Young-diagram inequalities for the SU(3) cross-coupled ladder

For each n ∈ ℤ, the sites aₙ and bₙ have three states (colours), P swaps two sites, and

H = Σₙ [P(aₙ, aₙ₊₁) + P(bₙ, bₙ₊₁) + P(aₙ, bₙ) + P(aₙ, bₙ₊₁) + P(bₙ, aₙ₊₁)].

Bound the ground-state energy per cell, e, in exact rationals.

Bounds and percentage ranges are rounded outwards (lower ends down, upper ends up), but values after ≈ are rounded to the nearest. The gap and percentages come from the printed bounds.

Averaged over n, let x = ⟨P(aₙ, aₙ₊₁) + P(bₙ, bₙ₊₁)⟩/2, y = ⟨P(aₙ, bₙ)⟩ and z = ⟨P(aₙ, bₙ₊₁) + P(bₙ, aₙ₊₁)⟩/2, so that e = 2x + y + 2z. A block here is two groups of sites, with one coupling inside each and one between them. The sum P(A) of all swaps in a group equals Σ(column − row) over the boxes of its Young diagram, which has at most three rows and is written by row lengths. The swaps across are P(A; B) = P(A ∪ B) − P(A) − P(B), and α⊗β → γ gives the diagrams of A, B and A ∪ B. A block's lowest level, averaged over its images under the lattice's symmetries, is a linear inequality on the means, and a linear program combines these.

Single bonds give x ≥ −1, y ≥ −1 and z ≥ −1, so e ≥ −2 − 1 − 2 = −5. Such blocks of three gain nothing in x, y and z alone.

Blocks of four sites:
- P(a₁, b₁, a₂, b₂) is least in [211], at −1 − 2 + 1 = −2, so x + y + z ≥ −1 (the last optimum had −3).
- P(a₁, b₁; a₂, b₂) is least for [11]⊗[2] → [211], at −2 + 1 − 1 = −2, tied with [2]⊗[11] → [211] and [2]⊗[2] → [22], so x + z ≥ −1 (was −2).
Then e = (x + y + z) + (x + z) ≥ −1 − 1 = −2. An optimal point is x = −1, y = 0, z = 0.

Blocks of five sites:
- 2P(a₁, b₁, a₃; a₂, b₂) + P(a₂, b₂) is least for [21]⊗[2] → [221], at 2(−2 − 0 − 1) + 1 = −5, tied with [3]⊗[11] → [311], so 6x + y + 6z ≥ −5 (was −6).
Then e = (4/5)(x + y + z) + (1/5)(6x + y + 6z) ≥ −4/5 − 1 = −9/5 = −1.8. An optimal point is x = 0, y = −1/5, z = −4/5.

Blocks of six sites:
- P(a₁, b₁, a₃, b₃; a₂, b₂) + P(a₂, b₂) is least for [22]⊗[2] → [222], at (−3 − 0 − 1) + 1 = −3, tied with [4]⊗[11] → [411], so 4x + y + 4z ≥ −3 (was −17/5).
Then e = (2/3)(x + y + z) + (1/3)(4x + y + 4z) ≥ −2/3 − 1 = −5/3 ≈ −1.6667. An optimal point is x = 0, y = −1/3, z = −2/3.

Bring in the uncoupled p = ⟨P(aₙ, bₙ₊₂) + P(bₙ, aₙ₊₂)⟩/2 and q = ⟨P(aₙ, aₙ₊₂) + P(bₙ, bₙ₊₂)⟩/2, which must cancel in the end:
- 4P(a₁, b₁, a₃, b₃; a₂, b₂) + P(a₁, b₁, a₃, b₃) + 7P(a₂, b₂) is least for [211]⊗[11] → [222], at 4(−3 + 2 + 1) + (−2) + 7×(−1) = −9, tied with [22]⊗[2] → [222], [31]⊗[11] → [321] and [4]⊗[11] → [411], so 16x + 9y + 16z + 2p + 2q ≥ −9.
- −2P(a₁, b₁; a₃) + P(a₁, b₁) is least for [11]⊗[1] → [21], at −2(0 + 1) + (−1) = −3, tied with [2]⊗[1] → [3], so y − 2p − 2q ≥ −3.
Then e = (1/6)(4x + y + 4z) + (1/12)(16x + 9y + 16z + 2p + 2q) + (1/12)(y − 2p − 2q) ≥ −1/2 − 3/4 − 1/4 = −3/2 = −1.5. An optimal point is x = −1/2, y = 0, z = −1/4, p = 1/2, q = 1.

All two-group blocks of up to six among seven consecutive sites (ordered a₁, b₁, a₂, …), with 7 unknowns, stay at −3/2. The uncoupled p and q were picked with hindsight, by trying subsets of the means in this program's certificate.

From above, take products of antisymmetrized blocks. A swap is −1 inside one, and between blocks its mean is the chance of equal colours. Periods of 1, 2, 3 and 4 cells were searched.
- Single sites, repeated every two cells: give colour 1 to a₁, colour 2 to b₁ and colour 3 to a₂, b₂. Then x = 0, y = (0 + 1)/2 = 1/2 and z = 0, so e ≤ 1/2 = 0.5.
- Pairs, repeated every two cells: antisymmetrize a₂b₂ in colours {1, 2}; give colour 3 to a₁, b₁. Then x = 0, y = (1 − 1)/2 = 0 and z = 0, so e ≤ 0.
- Up to three sites, repeated every three cells: antisymmetrize a₁b₁a₂ in a singlet and b₂a₃b₃ in a singlet. Then x = (−2×1 + 4×1/3)/6 = −1/9, y = (−2×1 + 1/3)/3 = −5/9 and z = (−2×1 + 4×1/3)/6 = −1/9, so e ≤ −1.

Numerically, weighted clusters of 9 sites certify e ≥ −1.297 (2 s), and a matrix-product state of bond dimension 32 certifies e ≤ −1.266 (3 s). The gap between the rational bounds −3/2 and −1 is 0.500, about 17% of the best upper bound's depth below the infinite-temperature energy of 5/3. By the numerical bounds, the rational lower bound's own error is 40 to 47% of that gap.

The matrix-product state has x = −0.2332, y = −0.3333, z = −0.2332, p = 0.4366 and q = 0.4366 (uncertified). Its excess over −3/2 is the sum of each inequality's slack times its multiplier:

inequality | slack | multiplier | product
4x + y + 4z ≥ −3 | 0.8011 | 1/6 | 0.1335
16x + 9y + 16z + 2p + 2q ≥ −9 | 0.2843 | 1/12 | 0.0237
y − 2p − 2q ≥ −3 | 0.9203 | 1/12 | 0.0767

These products, from the rounded means, add up to 0.2339.

With coupling J on the z bonds, e = 2x + y + 2Jz. Keep to coupled pairs. Other blocks then matter too:
- P(a₁, b₂; b₁, a₂) is least for [11]⊗[2] → [211], at −2 + 1 − 1 = −2, tied with [2]⊗[11] → [211] and [2]⊗[2] → [22], so x + y ≥ −1.
- P(a₁, a₂; b₁, b₂) is least for [11]⊗[2] → [211], at −2 + 1 − 1 = −2, tied with [2]⊗[11] → [211] and [2]⊗[2] → [22], so y + z ≥ −1.

J | optimal x, y, z | e ≥
0 to 2/3 | −1, 0, 1/4 | −2 + (1/2)J
2/3 to 1 | −2/3, −1/3, 0 | −5/3
1 to 5/4 | 0, −1/3, −2/3 | −1/3 − (4/3)J
5/4 to 4 | 1/4, 0, −1 | 1/2 − 2J